Replacing the long-range repulsion in an 11-dot piece of the triangular lattice by a short-range lower bound

The dots, with one orbital each, lie on a triangular grid:

   1   2   3   4
 5   6   7   8   9  10
                  11

The 18 nearest-neighbour bonds are 1–2–3–4, 5–6–…–11, 1–5, 1–6, 2–6, 2–7, 3–7, 3–8, 4–8, 4–9 and 9–11. The Hamiltonian is H = −t Σ hᵢⱼ + U Σ nᵢ↑nᵢ↓ + Σ Vᵢⱼnᵢnⱼ, where hᵢⱼ = Σσ (c†ᵢσ cⱼσ + h.c.) hops along a bond. Here t = 1 and U = 20, so energies are in units of t. The last sum has each pair of dots once. At r spacings apart, Vᵢⱼ is 6/r rounded to 0.01.

E₀ is the lowest energy of this finite extended Hubbard model with three electrons. How much of the repulsion can a short-range model keep, while staying below it as an operator?

Bounds are rounded outwards (lower ones down, upper ones up), and the uniform repulsion W is rounded down. Errors come from the printed numbers.

Up to one-body terms the repulsion is ½Σᵢⱼ Vᵢⱼnᵢnⱼ, with Vᵢᵢ = U. Some of its rows are:
dot 1: 20.00, 6.00, 3.00, 2.00, 6.00, 6.00, 3.46, 2.27, 1.66, 1.31, 1.38
dot 2: 6.00, 20.00, 6.00, 3.00, 3.46, 6.00, 6.00, 3.46, 2.27, 1.66, 1.73
dot 3: 3.00, 6.00, 20.00, 6.00, 2.27, 3.46, 6.00, 6.00, 3.46, 2.27, 2.27
dot 4: 2.00, 3.00, 6.00, 20.00, 1.66, 2.27, 3.46, 6.00, 6.00, 3.46, 3.00
dot 5: 6.00, 3.46, 2.27, 1.66, 20.00, 6.00, 3.00, 2.00, 1.50, 1.20, 1.31
dot 6: 6.00, 6.00, 3.46, 2.27, 6.00, 20.00, 6.00, 3.00, 2.00, 1.50, 1.66

Put xᵢ = nᵢ − ρᵢ, with ρ = (0.31, 0.16, 0.32, 0.16, 0.4, 0.23, 0.2, 0.21, 0.19, 0.44, 0.38) rounded from the density of H's numerical ground state, so that Σxᵢ = 0; all eigenvalues below are on such neutral vectors. If V − W is positive semidefinite on them, dropping ½x·(V − W)x can only lower the energy. This is Onsager's argument, and it leaves the repulsion W and a one-body potential. The simpler model's ground state, tried in the full H, also gives an upper bound. A uniform on-site W can be as large as V's least eigenvalue, 11.725, whose charge pattern is (0.27, −0.48, 0.48, −0.25, −0.14, 0.10, 0.15, −0.37, 0.44, −0.10, −0.09). With W = 11.72, the dropped term's mean in H's numerical ground state is spread over V's eigenvectors as follows.

eigenvalue v | ⟨x²⟩ along it | ½(v − 11.72)⟨x²⟩
11.725 | 0.2361 | 0.001
11.969 | 0.2324 | 0.029
12.611 | 0.2497 | 0.111
13.521 | 0.2804 | 0.253
14.063 | 0.3153 | 0.369
14.236 | 0.3059 | 0.385
15.898 | 0.2114 | 0.442
17.166 | 0.1616 | 0.440
22.758 | 0.0596 | 0.329
30.208 | 0.0372 | 0.344

A small semidefinite program then chooses, for each of three ranges, a W that is positive semidefinite on neutral vectors and makes that mean nearly least, and V − W ⪰ 0 is checked exactly after rounding. The longest-ranged W is not shown. The table has each entry where some W isn't 0.

dot or pair | V | W on-site | W up to one bond
1 | 20.00 | 12.95 | 16.24
2 | 20.00 | 9.92 | 15.02
3 | 20.00 | 11.82 | 15.59
4 | 20.00 | 11.79 | 15.79
5 | 20.00 | 13.42 | 17.45
6 | 20.00 | 11.73 | 15.71
7 | 20.00 | 11.73 | 15.14
8 | 20.00 | 11.91 | 15.24
9 | 20.00 | 11.59 | 13.33
10 | 20.00 | 13.64 | 15.27
11 | 20.00 | 13.93 | 15.36
1–2 | 6.00 | 0 | 1.88
1–5 | 6.00 | 0 | 3.02
1–6 | 6.00 | 0 | 2.15
2–3 | 6.00 | 0 | 1.91
2–6 | 6.00 | 0 | 1.50
2–7 | 6.00 | 0 | 1.38
3–4 | 6.00 | 0 | 2.39
3–7 | 6.00 | 0 | 1.69
3–8 | 6.00 | 0 | 1.99
4–8 | 6.00 | 0 | 2.43
4–9 | 6.00 | 0 | 1.53
5–6 | 6.00 | 0 | 2.79
6–7 | 6.00 | 0 | 2.00
7–8 | 6.00 | 0 | 1.78
8–9 | 6.00 | 0 | 1.60
9–10 | 6.00 | 0 | 0.53
9–11 | 6.00 | 0 | 0.68
10–11 | 6.00 | 0 | 1.62

Each interacting model's energy is certified by Cholesky factorization in every spin sector, in about 0.04 s. The best determinant found gives −0.095, which is 0.234 above the last row's upper bound. Errors are measured from that bound, as shares of this correlation energy.

W | largest eigenvalue of V − W | dropped term's mean in H's state | Σ⟨nᵢ↑nᵢ↓⟩ in the simpler model | E₀ ≥ | E₀ ≤ | lower bound's error
none (Hartree) | 30.21 | 14.947 | 0.26 | −18.780 | 6.172 | 7885%
uniform on-site | 18.49 | 2.703 | 0.02 | −3.409 | 0.386 | 1316%
on-site | 17.82 | 1.967 | 0.02 | −2.820 | 0.635 | 1065%
up to one bond | 10.75 | 0.490 | 0.01 | −0.865 | −0.268 | 229%
up to two bonds | 1.00 | 0.102 | 0.01 | −0.433 | −0.327 | 44%
all of V | 0.00 | 0.000 | 0.005 | −0.330 | −0.329 | –

Cutting V off in the fluctuations x, while keeping the one-body potential, isn't safe. Taking U alone or U and the bonds' Vᵢⱼ as W leaves least eigenvalues of −8.28 and −9.13 in V − W, and gives energies of about 5.273 and −0.299, both above E₀.